Delsarte–Yudin and Cohn–Woo three-point bounds for 60 particles on the sphere S⁶ with the image-screened repulsion 1/r − 1/√(r² + 0.36)

N = 60 classical particles lie on the unit sphere in ℝ⁷, and r is the chord between two. The energy E sums 1/r − 1/√(r² + 0.36) over all 1770 pairs, and E₀ is its minimum.

Bounds are rounded outwards (lower ones down, upper ones up). The percentages that pairs and triples leave or close come from the printed bounds.

Write 1/r − 1/√(r² + 0.36) as f(t), with t = x·y = 1 − r²/2. The zonal polynomials of S⁶ are P₁ = t, P₂ = (7t² − 1)/6, P₃ = (3t³ − t)/2, P₄ = (33t⁴ − 18t² + 1)/16, P₅ = (143t⁵ − 110t³ + 15t)/48, P₆ = (143t⁶ − 143t⁴ + 33t² − 1)/32, … By the addition theorem, each structure factor S_k = 1 + (1/30) Σ_pairs P_k(t) is a sum of squares. For h = Σ c_k P_k,
E = 1800 c₀ − 30 h(1) + Σ_pairs (f − h) + 30 Σ_(k≥1) c_k S_k,
so E₀ ≥ 1800 c₀ − 30 h(1) if h ≤ f and c₁, c₂, … ≥ 0.

Where should h touch f? The uniform moments are ⟨t^j⟩ = 0, 1/7, 0, 1/21, 0, 5/231, … If S₁ to S_m vanished, a particle's 59 partners would have Σ t^j = 60⟨t^j⟩ − 1 = −1, 53/7, −1, 13/7, −1, 23/77, … up to j = m. Rule m, the Gauss or Radau quadrature for these sums, puts w partners at each root t of a polynomial. As f's derivatives are nonnegative, its Hermite interpolant there is an h ≤ f. Each has c_k ≥ 0, and proves E₀ ≥ 30 Σ w f. The last column is the rule's own 1 + Σ w P_(m+1)(t), which no real configuration can make negative. All entries are calculated from the unrounded t and w.
m | polynomial | t (w) | f(t) | lower bound | S_(m+1)
1 | 59t + 1 | −0.017 (59) | 0.05487 | 97.1 | −8.8
2 | (t + 1)(203t − 23) | −1 (6.9), 0.113 (52.1) | 0.02109, 0.06628 | 107.9 | −8.7
3 | 182t² + 21t − 23 | −0.418 (26.16), 0.302 (32.84) | 0.03445, 0.09181 | 117.47 | −1.6
4 | (t + 1)(207t² − 4t − 23) | −1 (1.14), −0.324 (29.56), 0.343 (28.3) | 0.02109, 0.03795, 0.09950 | 118.858 | −0.33
5 | 75t³ + 63t² − 11t − 7 | −0.887 (1.95), −0.302 (29.45), 0.349 (27.6) | 0.02293, 0.03885, 0.1006 | 118.980 | 3.2
At m = 6, the rule has a root outside (−1, 1). Rule 5 has S₇ = 1.2, S₈ = −0.089, S₉ = 0.86, S₁₀ = 1.3, S₁₁ = 1.2. Imposing S_k ≥ 0 up to k = 20 gives 118.981.

For an explicit h of degree 5, round the nodes to −0.9, −0.9, −0.3, −0.3, 0.35, 0.35 (doubled where h is tangent). Calculated unrounded and shown to 7 decimals, f's divided differences are
order 0: 0.0226988, 0.0226988, 0.0389355, 0.0389355, 0.1009075, 0.1009075
order 1: 0.0171389, 0.0270611, 0.0421641, 0.0953416, 0.2070995
order 2: 0.016537, 0.0251717, 0.0818115, 0.1719352
order 3: 0.0143912, 0.0453119, 0.1386519
order 4: 0.0247365, 0.074672
order 5: 0.0399484
h = 0.0226988 + 0.0171389(t + 0.9) + 0.016537(t + 0.9)² + 0.0143912(t + 0.9)²(t + 0.3) + 0.0247365(t + 0.9)²(t + 0.3)² + 0.0399484(t + 0.9)²(t + 0.3)²(t − 0.35)
= 0.0557999 + 0.0762148t + 0.0939391t² + 0.1193t³ + 0.1066307t⁴ + 0.0399484t⁵
= 0.0742974 + 0.1220342 P₁ + 0.1303726 P₂ + 0.1000197 P₃ + 0.0516998 P₄ + 0.0134093 P₅.
Here f − h = (t + 0.9)²(t + 0.3)²(t − 0.35)² f⁽⁶⁾(ξ)/720 ≥ 0, h(1) = 0.491833 and E₀ ≥ 118.98.

Could real particles follow rule 5? Call its shells A, B, C. The polynomials ℓ_a = Σ ℓ_ak P_k that are 1 on shell a and 0 on the others are 0.052 − 0.0646 P₁ + 1.1866 P₂, 0.4371 − 1.4144 P₁ − 2.2531 P₂, 0.5109 + 1.479 P₁ + 1.0666 P₂. Sums of their products would be uniform averages, so a pair in shell c, at t, would carry 60 Σ ℓ_ak ℓ_bk P_k(t)/n_k − ℓ_a(1)δ_bc − ℓ_b(1)δ_ac triangles with the other sides a and b, where n_k = 1, 7, 27 counts harmonics. The table uses the unrounded t and ℓ, and takes each triangle on one of its sides.
ab on c | Gram determinant | count
AA on A | −2.753 | 0.131
AB on A | −1.138 | −0.559
AC on A | −0.146 | 1.377
BB on A | −0.13 | 4.724
BC on A | 0.188 | 25.289
CC on A | −0.245 | 0.932
BB on B | 0.671 | 12.065
BC on B | 0.76 | 16.077
CC on B | 0.592 | 9.847
CC on C | 0.72 | 16.022
The count is negative for AB on A. The count is positive, although a negative determinant forbids the triangle, for AA on A, AC on A, BB on A and CC on A.

For three distinct particles x, y, z let u = x·y, v = x·z, p = y·z − uv and q = (1 − u²)(1 − v²). The zonal polynomials of the azimuths about x become Q₀ = 1, Q₁ = p, Q₂ = (6p² − q)/5, Q₃ = (8p³ − 3pq)/5, Q₄ = (80p⁴ − 48p²q + 3q²)/35, Q₅ = (24p⁵ − 20p³q + 3pq²)/7, … Averaged over triples, M_k[i, j] = 58⟨u^i v^j Q_k⟩ + ⟨u^(i+j) (1 − u²)^k⟩ is positive semidefinite, by the same addition theorem, and the Gram determinant requires q ≥ p². A semidefinite program adds this up to total degree D, and interval arithmetic verifies its bound.
D | moments | nearest shells t (w) with w > 0.06, uncertified | lower bound | seconds
10 | 66 | −1 (0.7), −0.86 (0.5), −0.44 (9.5), −0.25 (21.1), 0.35 (27.1) | 119.033 | 0.8
12 | 101 | …, −0.94 (0.5), −0.42 (12.5), −0.24 (17.4), 0.12 (2.1), 0.36 (25.9) | 119.067 | 3.3
14 | 146 | …, −0.5 (2.6), −0.34 (21.3), −0.12 (6.7), 0.24 (3.8), 0.36 (23.4) | 119.083 | 6.2
16 | 203 | …, −0.36 (23.4), −0.17 (3.5), −0.01 (4.8), 0.33 (15.1), 0.39 (11.1) | 119.098 | 31

The best of 1000 numerical descents has, numerically, 3 kinds of site (36 + 18 + 6), with t from −1 to 0.484. Its verified energy gives 119.098 ≤ E₀ ≤ 119.270. Random positions average 141.06, so the correlation energy (the amount that the upper bound saves) is 21.79. Pairs alone leave 1.3% of the correlation energy. Triples close 18.0% of that at D = 10, 29.8% at D = 12, 35.3% at D = 14 and 40.5% at D = 16, leaving 0.79%.

At D = 12 the gain over pairs (uncertified) falls to 81% without M₀, 46% without M₁, 55% without M₂ and 76% without M₃. It stays above 95% without any one of q ≥ p², M₄ and M₅. These tests don't cover the other constraints. At D = 16, S₁ to S₉ are 0, 0.00028, 0, 0.00088, 0.022, 3.6, 0.15, 1.1, 0.052 in the relaxed optimum (where 0 means under 10⁻⁴) and 0, 0.00053, 0, 0.059, 0, 3.6, 0, 1.2, 0 in the trial. On the trial, the certificate's slack comes from penalized triangles (27%), M₃ (27%), M₄ (22%), M₂ (19%) and smaller terms (5%). No pair's slack can exceed the gap, so interval bounds on it show that a ground state has every r ≥ 0.38.